A particle in a wavy disc with the harmonics 5 and 6

A hard wall follows (0.6ρ cos t, ρ sin t), with ρ = 1 + 0.05 cos 5t + 0.05 cos 6t. Bound the lowest eigenvalue λ of the continuum −∇² inside.

Bounds, including those on the sums u and v, are rounded outwards (lower ones down, upper ones up). Percentages come from the printed bounds.

The area is 0.6015π, so Faber–Krahn gives λ ≥ 9.614. In polar coordinates, these two sums solve −∇²ψ = k²ψ exactly, for k = 3.27 and 3.38:

u = J₀(3.27r) + 0.03 J₁(3.27r) cos θ − 0.63 J₂(3.27r) cos 2θ + 0.29 J₃(3.27r) cos 3θ + 1.1 J₄(3.27r) cos 4θ + 2.4 J₅(3.27r) cos 5θ + 11 J₆(3.27r) cos 6θ
v = J₀(3.38r) − 0.01 J₁(3.38r) cos θ − 0.58 J₂(3.38r) cos 2θ + 0.32 J₃(3.38r) cos 3θ + 0.92 J₄(3.38r) cos 4θ + 1.8 J₅(3.38r) cos 5θ + 7.8 J₆(3.38r) cos 6θ

Along the part of the wall that symmetry doesn't repeat, with each term rounded to four decimals and left out if that gives zero:

t | r, θ | u on the wall | v on the wall
0° | 0.660, 0.0° | 0.1337 + 0.0168 − 0.2436 + 0.0450 + 0.0490 + 0.0240 + 0.0204 = 0.0453 | 0.0933 − 0.0055 − 0.2326 + 0.0537 + 0.0460 + 0.0210 + 0.0174 = −0.0067
15° | 0.643, 24.1° | 0.1652 + 0.0156 − 0.1577 + 0.0129 − 0.0049 − 0.0108 − 0.0143 = 0.0060 | 0.1254 − 0.0051 − 0.1509 + 0.0154 − 0.0046 − 0.0094 − 0.0122 = −0.0414
30° | 0.654, 43.9° | 0.1451 + 0.0122 − 0.0093 − 0.0293 − 0.0473 − 0.0178 − 0.0022 = 0.0514 | 0.1048 − 0.0040 − 0.0089 − 0.0349 − 0.0444 − 0.0155 − 0.0019 = −0.0048
45° | 0.795, 59.0° | −0.0974 + 0.0073 + 0.1361 − 0.0682 − 0.0516 + 0.0237 + 0.0576 = 0.0075 | −0.1374 − 0.0023 + 0.1279 − 0.0805 − 0.0480 + 0.0206 + 0.0489 = −0.0708
60° | 0.985, 70.9° | −0.3258 + 0.0025 + 0.2389 − 0.0846 + 0.0420 + 0.1381 + 0.0761 = 0.0872 | −0.3508 − 0.0007 + 0.2168 − 0.0979 + 0.0386 + 0.1184 + 0.0641 = −0.0115
75° | 1.026, 80.9° | −0.3555 + 0.0009 + 0.2835 − 0.0489 + 0.1611 + 0.1167 − 0.1296 = 0.0282 | −0.3753 − 0.0002 + 0.2548 − 0.0563 + 0.1473 + 0.0997 − 0.1089 = −0.0389
90° | 0.950, 90.0° | −0.2940 + 0.3063 + 0.1612 − 0.1508 = 0.0227 | −0.3230 + 0.2802 + 0.1484 − 0.1272 = −0.0216
105° | 0.931, 99.1° | −0.2748 − 0.0015 + 0.2910 + 0.0423 + 0.1220 − 0.0786 − 0.0782 = 0.0222 | −0.3058 + 0.0004 + 0.2673 + 0.0492 + 0.1125 − 0.0676 − 0.0660 = −0.0100
120° | 0.939, 109.1° | −0.2835 − 0.0031 + 0.2408 + 0.0785 + 0.0366 − 0.1135 + 0.0593 = 0.0151 | −0.3136 + 0.0009 + 0.2208 + 0.0913 + 0.0337 − 0.0976 + 0.0500 = −0.0145
135° | 0.854, 121.0° | −0.1817 − 0.0064 + 0.1415 + 0.0785 − 0.0648 − 0.0323 + 0.0847 = 0.0195 | −0.2189 + 0.0020 + 0.1317 + 0.0922 − 0.0601 − 0.0280 + 0.0718 = −0.0093
150° | 0.716, 136.1° | 0.0329 − 0.0115 − 0.0102 + 0.0362 − 0.0649 + 0.0269 − 0.0037 = 0.0057 | −0.0084 + 0.0037 − 0.0097 + 0.0430 − 0.0608 + 0.0235 − 0.0032 = −0.0119
165° | 0.627, 155.9° | 0.1959 − 0.0157 − 0.1529 − 0.0121 − 0.0044 + 0.0095 − 0.0123 = 0.0080 | 0.1566 + 0.0052 − 0.1465 − 0.0145 − 0.0042 + 0.0083 − 0.0106 = −0.0057
180° | 0.600, 180.0° | 0.2458 − 0.0174 − 0.2169 − 0.0357 + 0.0349 − 0.0154 + 0.0119 = 0.0072 | 0.2078 + 0.0057 − 0.2083 − 0.0427 + 0.0329 − 0.0135 + 0.0102 = −0.0079

A fine grid with a bound on the second derivative proves u ≥ 0.0054 and v ≤ −0.0014 on the whole wall. As v(0) = 1, a nodal domain of v lies inside, so λ ≤ 3.38² = 11.4244. If u were negative somewhere inside, that nodal domain would have the level 3.27², and so by Faber–Krahn an area of at least 0.5408π. For r ≤ 0.3, |Jₘ(x)| ≤ (x/2)ᵐ/m! gives u ≥ J₀(0.981) − 0.100 > 0. The remaining area 0.5115π is too small. So u is positive, and by Barta λ ≥ 3.27² = 10.6929. Linear programs for the coefficients, which must leave a margin for the gaps in the grid, give:

highest order | lower | upper | gap/upper | time
0 | 5.4 | 16.1 | 66% | 0.2 s
1 | 5.7 | 15.1 | 62% | 0.6 s
2 | 9.6 | 12.4 | 23% | 0.5 s
4 | 9.8 | 12.1 | 19% | 0.6 s
7 | 10.80 | 11.34 | 4.8% | 0.9 s
11 | 10.90 | 11.22 | 2.9% | 1.4 s
17 | 10.99 | 11.13 | 1.3% | 2.1 s

The best lower bound, 10.99, beats Faber–Krahn by 14%.